An off-centre donor in a flat parabolic dot and a perpendicular magnetic field

The confinement has ω_x = 1 and ω_y = 1, and B = 2 lies along z. In effective atomic units and without spin, H = ½(p + A)² + ½(x − 1)² + ½y² − 1/r, with A = (−y, x). Enclose E, the lowest level, in the 2D continuum.

Bounds, including intermediate ones, are rounded outwards (lower ones down, upper ones up), and each ε up to which W ≥ 0 is proved is rounded down. Gaps and percentages come from the printed numbers.

Expanded, H = H₀ − 1/r with H₀ = ½p² + r² − x + L_z + 0.5. Its normal modes have Ω⁴ − 6Ω² + 1 = 0, or Ω = 0.4142 and 2.414. So its spectrum starts at E₀ ≈ 1.414.

By the diamagnetic inequality, 0.47(p + A)² − 1/r ≥ −2/0.94. The rest of H is at least 0.252, so E ≥ −1.876. Giving 0.195p² to the attraction puts its level n = 1/2 at −2/0.39. Then H₀ − 0.195p² has Ω⁴ − 4.44Ω² + 0.0484 = 0, or Ω = 0.1045 and 2.105; and a classical minimum of −39/44, so it's at least 0.218. Together, E ≥ −4.911. From above, the trial function e^(−λr) with n, m = 1/2, 0 has ⟨H⟩ = 0.5λ² − 2λ + 0.5 + 1.5/λ², and λ = 2.3 gives E ≤ −1.171.

To prove E ≥ ε, show that H − ε has no negative eigenvalue. For a share t of the kinetic energy, write H − ε = [t(p² + λ²)/2 − 1/r] + W. The bracket is diagonal in the Sturmians, which are Coulomb functions with the common exponent λ and ⟨1/r⟩ = 1. Its entries are tλn − 1, with n = radial nodes + |m| + ½, so only the first few are negative. If W ≥ 0, then W ≥ WP(PWP)⁻¹PW for any projector P (Aronszajn), and with P on a few Sturmians that leaves a finite matrix. For one function φ, with w = ⟨s, Wφ⟩ on each Sturmian s, the determinant changes sign, so that one negative eigenvalue is lifted, if ⟨φ, Wφ⟩ + Σw²/(tλn − 1) < 0. Sturmians left out of a table have w = 0.

Take t = 0.41, λ = 2.5 and ε = −1.42. Then H₀ − 0.205p² has Ω⁴ − 4.36Ω² + 0.0324 = 0, or Ω = 0.08627805 and 2.086278; and a classical minimum of −41/36, so it's at least −0.052611. That is at least ε + tλ²/2 = −0.13875, so W ≥ 0. For the single Sturmian φ with n, m = 1/2, 0, which L_z annihilates,
  Wφ = [0.7375/r − 1.205 + r² − x]φ.
The table has each operator's element between s and φ at λ = 1. By scaling, w is their sum with the weights −1.205/2.5 = −0.482, 1/2.5³ = 0.064 and −1/2.5² = −0.16, plus 0.7375 for s = φ.
s (n, m) | overlap | r² | x | w | tλn − 1 | w²/(tλn − 1)
1/2, 0 | 1/2 | 3/4 | 0 | 0.54450 | −0.4875 | −0.60816
3/2, 0 | −1/2 | −9/4 | 0 | 0.097000 | 0.5375 | 0.017505
3/2, 1 | 0 | 0 | 3√2/8 | −0.084853 | 0.5375 | 0.013395
3/2, −1 | 0 | 0 | 3√2/8 | −0.084853 | 0.5375 | 0.013395
5/2, 0 | 0 | 9/4 | 0 | 0.14400 | 1.5625 | 0.013271
5/2, 1 | 0 | 0 | −√6/8 | 0.048990 | 1.5625 | 0.00154
5/2, −1 | 0 | 0 | −√6/8 | 0.048990 | 1.5625 | 0.00154
7/2, 0 | 0 | −3/4 | 0 | −0.048000 | 2.5875 | 8.90e-4
The last column and ⟨φ, Wφ⟩ = 0.54450 add up to −0.0021 < 0. That lifts the bracket's only negative entry, so E ≥ −1.42.

A mixture φ = Σ c·s does better, at t = 0.37, λ = 3 and ε = −1.32. Then H₀ − 0.185p² has Ω⁴ − 4.52Ω² + 0.0676 = 0, or Ω = 0.1224972 and 2.122497; and a classical minimum of −37/52, so it's at least 0.41095. That covers ε + tλ²/2 = 0.345. With ⟨X⟩ for ⟨s, Xφ⟩ at λ = 3,
  w = ⟨s, Wφ⟩ = 1.89·n·c − 2.68⟨1⟩ + ⟨r²⟩ − ⟨x⟩, as L_z annihilates φ.
s (n, m) | c | ⟨1⟩ | ⟨r²⟩ | ⟨x⟩ | w | tλn − 1 | w²/(tλn − 1)
1/2, 0 | 8 | 1.500 | 0.3056 | 0 | 3.846 | −0.445 | −33.24
3/2, 0 | −1 | −1.8333 | −1.0278 | 0 | 1.050 | 0.665 | 1.658
3/2, 1 | 0 | 0 | 0 | 0.6482 | −0.6482 | 0.665 | 0.6318
3/2, −1 | 0 | 0 | 0 | 0.6482 | −0.6482 | 0.665 | 0.6318
5/2, 0 | 0 | 0.33333 | 1.2500 | 0 | 0.3567 | 1.775 | 0.072
5/2, 1 | 0 | 0 | 0 | −0.5103 | 0.5103 | 1.775 | 0.15
5/2, −1 | 0 | 0 | 0 | −0.5103 | 0.5103 | 1.775 | 0.15
7/2, 0 | 0 | 0 | −0.6389 | 0 | −0.6389 | 2.885 | 0.14
7/2, 1 | 0 | 0 | 0 | 0.09623 | −0.09623 | 2.885 | 0.0032
7/2, −1 | 0 | 0 | 0 | 0.09623 | −0.09623 | 2.885 | 0.0032
9/2, 0 | 0 | 0 | 0.1111 | 0 | 0.1111 | 3.995 | 0.0031
Here Σ cw = 29.72 and the last column sums to −29.80. Their total is negative, so E ≥ −1.32.

Now P takes all Sturmians with n ≤ N. The upper bound is Rayleigh–Ritz's in the same shells, with its own λ, and both are checked in interval arithmetic.
N | functions | λ | t | lower | upper | gap/binding | seconds, given λ
1/2 | 1 | 2.5 | 0.41 | −1.42 | −1.171 | 0.094 | 0.01
3/2 | 4 | 3 | 0.37 | −1.268 | −1.225 | 0.016 | 0.03
5/2 | 9 | 4 | 0.27 | −1.2457 | −1.2362 | 0.0036 | 0.03
9/2 | 25 | 3 | 0.36 | −1.23945 | −1.239116 | 1.3e-4 | 0.04
13/2 | 49 | 4 | 0.26 | −1.2392096 | −1.2391986 | 4.1e-6 | 0.04
19/2 | 100 | 4 | 0.26 | −1.239201420 | −1.239201340 | 3.0e-8 | 0.04
With E₀ ≈ 1.4142135624, the binding energy obeys 2.653414902 ≤ E₀ − E ≤ 2.653414983, and relative gaps use its lower end. The earlier lower bounds fall short of the best upper one by 24% (diamagnetic inequality), 138% (shared kinetic energy), 6.8% (one-function projection) and 3.0% (mixture). For a host like InP (mass 0.08, permittivity 12.5) the energy unit is 13.9 meV, so this level lies about 36.9 meV below E₀ at 19.3 T.

Perturbation theory from −2 adds 0.875 at first order, and −159/1024 (|m| = 0) and −21/256 (|m| = 1) at second order. Its total, −1.362, is below the best lower bound by 4.6% of the binding energy.

Keeping only the lowest angular momenta, at N = 9/2 and the same λ, with t searched afresh:
max abs(m) | its weight in ψ at N = 19/2 (uncertified) | lower | upper
0 | 0.9851 | −1.297 | −1.198
1 | 0.0145 | −1.2404 | −1.2381
2 | 3.1e-4 | −1.23946 | −1.23908
3 | 1.1e-5 | −1.23945 | −1.239115

At N = 9/2 and λ = 3, a small t leaves more Sturmians with tλn < 1, and a large t makes W ≥ 0 fail sooner:
t | 1/(tλ) | W ≥ 0 is proved up to ε = | lower
0.04 | 8.33 | 1.183 | none found
0.09 | 3.70 | 0.889 | −1.2426
0.2 | 1.67 | 0.198 | −1.23984
0.36 | 0.926 | −1.132 | −1.23945
0.42 | 0.794 | −2.126 | −2.126

The best Ritz function's moments (uncertified), with the first trial's in brackets, are ⟨1/r⟩ ≈ 4.33 (4.60), ⟨x²⟩ ≈ 0.149 (0.142), ⟨y²⟩ ≈ 0.133 (0.142), ⟨x⟩ ≈ 0.0854 (0) and ⟨L_z⟩ ≈ −0.00862 (0).

Varying B:
B | E₀ | binding at least | at most
0.7 | 1.059 | 2.4266 | 2.4267
1.4 | 1.221 | 2.5320 | 2.5322
2 | 1.414 | 2.6534 | 2.6535
2.8 | 1.720 | 2.8350 | 2.8351

The lowest level of H + gx is concave in g, and its slope is the mean ⟨x⟩. So the chords between lower bounds at ±g and E ≤ −1.239201340 enclose that mean.
g | lower at g | lower at −g | mean ≥ | ≤
0.3 | −1.217859081 | −1.269511600 | 0.071 | 0.102
0.03 | −1.236685157 | −1.241806731 | 0.0838 | 0.0869
0.003 | −1.238945809 | −1.239457923 | 0.08517 | 0.08553